The anatomy of a DQG certificate for PtH₆²⁻, (12e, 9o)

The model geometry is Oh, with these bond lengths in Å: each Pt–H 1.63. H is the Coulomb Hamiltonian of 12 electrons in the 9 natural orbitals of a ¹Ag CASSCF/def2-SVP (core potential on Pt) solution, with 7 inner orbitals (1 ag, 2 b₁u, 2 b₂u, 2 b₃u) kept full. This finite model is defined by its integrals in double precision, and its lower bounds say nothing about the continuum.

Orbitals (D2h labels; main atomic weights; outer means beyond the valence shells):
1 (b₁g), 2 (b₂g), 3 (b₃g): Pt 5d
4 (ag): σ(Pt–H); H 1s 79%, Pt 6s 19%
5 (ag): σ(Pt–H); Pt 5d 64%, H2/H5 1s 20%
6 (ag): σ(Pt–H1, Pt–H4); Pt 5d 64%, H1/H4 1s 24%
7 (ag): σ*(Pt–H1, Pt–H4); H1/H4 1s 41%, Pt 5d 35%
8 (ag): σ*(Pt–H); Pt 5d 35%, H2/H5 1s 34%
9 (ag): partly outer Pt s

The determinant Φ with occupations |222222000⟩ lies at −121.6523 hartree. E is H's lowest singlet eigenvalue, in millihartree (mEh) from there, and −E will be called the correlation energy. Which spin and symmetry blocks of the D, Q and G conditions carry the lower bound, and which squares hold its slack?

Energy bounds are rounded outwards (lower ones down, upper ones up). The gaps and percentages that follow come from the printed numbers, except the channels' shares in Φ and Ψ, which are rounded to add up to 100%.

⟨H⟩ is linear in the one- and two-electron density matrices (the moments), so its minimum under conditions that every state obeys is a lower bound, here certified in interval arithmetic. The minimizing moments are called the optimum. With annihilators a, occupations n = a†a and their total N, ⟨B†B⟩ ≥ 0 for any linear combination B of monomials aa (D), a†a† (Q) or a†a (G). For aaa (T1) or a†aa (T2), the three-electron terms cancel in ⟨B†B + BB†⟩ ≥ 0. T2′ is ⟨B†B + CC†⟩ ≥ 0, where C is of type a†aa and B adds single annihilators to it. The moments are spin-invariant, and obey the sum rules ⟨X(N − 12)⟩ = ⟨XS_z⟩ = 0 for X = 1 or a†a. So the 12 electrons form 21 singlet and 45 triplet pairs, and the 6 holes 6 and 9. The singlet operators are P(p,q) = (a_p↑a_q↓ + a_q↑a_p↓)/√2, P(p,p) = a_p↑a_p↓ and C(p,q) = (a†_p↑a_q↑ + a†_p↓a_q↓)/√2, and the triplets are represented by R(p,q) = a_p↑a_q↑ and M(p,q) = a†_p↑a_q↓. Each condition thus splits into a singlet and a triplet channel, which are matrices with a row for each operator.

Full CI (714 ¹Ag functions) gives a state Ψ with the leading weights |222222000⟩ 0.971, |222211110⟩ 0.0074, |222220200⟩ 0.0062, |222202020⟩ 0.0062, |222121101⟩ 0.0021, |222112011⟩ 0.0021 and occupations 1.999, 1.999, 1.999, 1.994, 1.976, 1.976, 0.026, 0.026, 0.007. Ψ proves E ≤ −39.3643 and is numerically exact, so a lower bound's gap to that is its own slack. DQG gives E ≥ −41.187 in 0.7 s, a gap of 1.8227 mEh, or 4.6% of the correlation energy.

The multipliers found write H − L = Σ w B†B, with L the bound and w ≥ 0 in mEh, up to the sum rules and the spin average. So in Φ the squares add up to −L = 41.187 mEh. These are the largest, with the leading terms of each normalized B (all such details are uncertified).
block | terms of B that annihilate Φ | its other terms | w | ⟨B†B⟩ in Φ | product
G singlet Ag | 0.59 C(5,8) + 0.59 C(6,7) − 0.50 C(4,9) + … | 0.12 C(7,6) + 0.12 C(8,5) − 0.11 C(4,4) + 0.06 C(1,1) + 0.06 C(2,2) + … | 870 | 0.032 | 27.8
G triplet Ag | 0.38 M(1,1) + 0.38 M(2,2) + 0.38 M(3,3) + … | 0.04 M(7,6) + 0.04 M(8,5) + … | 543 | 0.0039 | 2.12
Q singlet Ag | 0.57 P†(1,1) + 0.57 P†(2,2) + 0.57 P†(3,3) + … | 0.04 P†(9,9) + 0.03 P†(7,7) + 0.03 P†(8,8) | 571 | 0.0031 | 1.77
D singlet Ag | 0.76 P(9,9) + 0.45 P(7,7) + 0.45 P(8,8) + … | 0.05 P(5,5) + 0.05 P(6,6) + 0.03 P(4,4) + 0.03 P(1,1) + 0.03 P(2,2) + … | 211 | 0.0083 | 1.75
That is 81% of the sum.

In Ψ they add up to the gap, and the bound would be exact if every B annihilated Ψ. These are the largest there.
block | terms of B that annihilate Φ | its other terms | w | ⟨B†B⟩ in Ψ | product
G singlet Ag | 0.59 C(5,8) + 0.59 C(6,7) − 0.50 C(4,9) + … | 0.12 C(7,6) + 0.12 C(8,5) − 0.11 C(4,4) + 0.06 C(1,1) + 0.06 C(2,2) + … | 870 | 0.00021 | 0.183
G singlet Ag | 0.62 C(8,9) + 0.33 C(4,8) − 0.31 C(7,9) + … | −0.21 C(2,2) + 0.17 C(5,5) − 0.17 C(6,6) + 0.11 C(1,1) + 0.10 C(3,3) + … | 240 | 0.00072 | 0.173
G singlet Ag | 0.62 C(7,9) + 0.33 C(4,7) + 0.31 C(8,9) + … | −0.19 C(5,5) + 0.19 C(6,6) + 0.19 C(3,3) − 0.18 C(1,1) + … | 240 | 0.00072 | 0.173
G singlet Ag | 0.50 C(7,8) − 0.50 C(8,7) − 0.50 C(5,6) + … | none above 0.01 | 78.2 | 0.0015 | 0.117
That is 35% of the sum.

Each channel's share of those two sums, over all its squares before rounding, and the bound without it:
channel | rows | in Φ | in Ψ | E ≥ without it | factor on the gap
D singlet | 45 | 6% | 5% | −42.21 | ×1.56
D triplet | 36 | < 1% | < 1% | −41.187 | ×1.00
Q singlet | 45 | 12% | 10% | −44.79 | ×2.98
Q triplet | 36 | < 1% | 10% | −42.51 | ×1.73
G singlet | 81 | 70% | 55% | −166.1 | ×69.5
G triplet | 81 | 12% | 20% | −44.33 | ×2.72

Without the G singlet, the optimum violates G, for example on orbitals 5 [σ(Pt–H)], 6 [σ(Pt–H1, Pt–H4)], 7 [σ*(Pt–H1, Pt–H4)] and 8 [σ*(Pt–H)]. Take B₁ = a†₇↑a₆↑, B₂ = a†₇↓a₆↓ and B₃ = a†₅↑a₈↑.
rounded mean of | Ψ | optimum
B₁†B₁ = n₆↑(1−n₇↑) = n₆↑ − n₆↑n₇↑ | 0.986 | 0.959
B₂†B₂ = n₆↓(1−n₇↓) = n₆↓ − n₆↓n₇↓ | 0.986 | 0.959
B₃†B₃ = (1−n₅↑)n₈↑ = n₈↑ − n₅↑n₈↑ | 0.011 | 0.040
B₁†B₂ = a†₆↑a₇↑a†₇↓a₆↓ = −a†₆↑a†₇↓a₇↑a₆↓ | 0.004 | 0.000
B₁†B₃ = a†₆↑a₇↑a†₅↑a₈↑ = −a†₅↑a†₆↑a₈↑a₇↑ | −0.032 | −0.195
B₂†B₃ = a†₆↓a₇↓a†₅↑a₈↑ = −a†₅↑a†₆↓a₈↑a₇↓ | −0.049 | −0.195
For B = B₁ + B₂ + 4B₃, the last column gives ⟨B†B⟩ = 0.959 + 0.959 + 16×0.040 + 2×0.000 − 8×0.195 − 8×0.195 = −0.562, against 1.508 in Ψ.

Without the Q singlet, the optimum violates Q, for example on orbitals 5 [σ(Pt–H)] and 8 [σ*(Pt–H)]. Take B₁ = a†₈↑a†₈↓ and B₂ = a†₅↑a†₅↓.
rounded mean of | Ψ | optimum
B₁†B₁ = (1−n₈↑)(1−n₈↓) = 1 − n₈↑ − n₈↓ + n₈↑n₈↓ | 0.9819 | 0.9809
B₂†B₂ = (1−n₅↑)(1−n₅↓) = 1 − n₅↑ − n₅↓ + n₅↑n₅↓ | 0.0068 | 0.0057
B₁†B₂ = a₈↓a₈↑a†₅↑a†₅↓ = a†₅↑a†₅↓a₈↓a₈↑ | −0.0789 | −0.0914
In the last column the cross term's size exceeds the Cauchy–Schwarz limit √(0.9809×0.0057) = 0.0748. For B = B₁ + 8B₂, ⟨B†B⟩ = 0.9809 + 64×0.0057 − 16×0.0914 = −0.1167, against 0.1547 in Ψ.

Without the G triplet, the optimum violates G, for example on orbital 1 [Pt 5d]. For B = a†₁↑a₁↓, B†B = (1−n₁↑)n₁↓ = n₁↓ − n₁↑n₁↓ has the rounded mean 0.0000 in Ψ, but −0.0008 in that optimum.

Without the Q triplet, the optimum violates Q, for example on orbitals 5 [σ(Pt–H)] and 8 [σ*(Pt–H)]. For B = a†₅↑a†₈↑, B†B = (1−n₅↑)(1−n₈↑) = 1 − n₅↑ − n₈↑ + n₅↑n₈↑ has the mean 0.0008 in Ψ, but −0.0012 in that optimum.

Without the D singlet, the optimum violates D, for example on orbitals 5 [σ(Pt–H)], 7 [σ*(Pt–H1, Pt–H4)] and 8 [σ*(Pt–H)]. Take B₁ = a₅↓a₅↑, B₂ = a₈↓a₈↑ and B₃ = a₇↓a₇↑.
rounded mean of | Ψ | optimum
B₁†B₁ = n₅↑n₅↓ | 0.9830 | 0.9844
B₂†B₂ = n₈↑n₈↓ | 0.0076 | 0.0076
B₃†B₃ = n₇↑n₇↓ | 0.0076 | 0.0076
B₁†B₂ = a†₅↑a†₅↓a₈↓a₈↑ | −0.0789 | −0.0915
B₁†B₃ = a†₅↑a†₅↓a₇↓a₇↑ | −0.0129 | −0.0247
B₂†B₃ = a†₈↑a†₈↓a₇↓a₇↑ | 0.0025 | −0.0041
For B = B₁ + 7B₂ + 4B₃, the last column gives ⟨B†B⟩ = 0.9844 + 49×0.0076 + 16×0.0076 − 14×0.0915 − 8×0.0247 − 56×0.0041 = −0.2298, against 0.4092 in Ψ.

Dropping a single symmetry block of G gives these lower bounds, and factors on the gap.
symmetry | rows | singlet | triplet
Ag | 39 | −166.1 (×69.5) | −43.74 (×2.40)
B₁g | 14 | −41.225 (×1.02) | −41.205 (×1.01)
B₂g | 14 | −41.225 (×1.02) | −41.205 (×1.01)
B₃g | 14 | −41.225 (×1.02) | −41.205 (×1.01)

Adding three-index channels to DQG, one at a time:
added | rows | E ≥ | gap closed | seconds
T1 doublet | 240 | −40.903 | 16% | 1.5
T1 quartet | 84 | −41.187 | 0% | 0.8
T2′ doublet | 738 | −39.4615 | 95% | 8.3
T2′ quartet | 324 | −40.384 | 44% | 1.8
all four | 1386 | −39.4615 | 95% | 11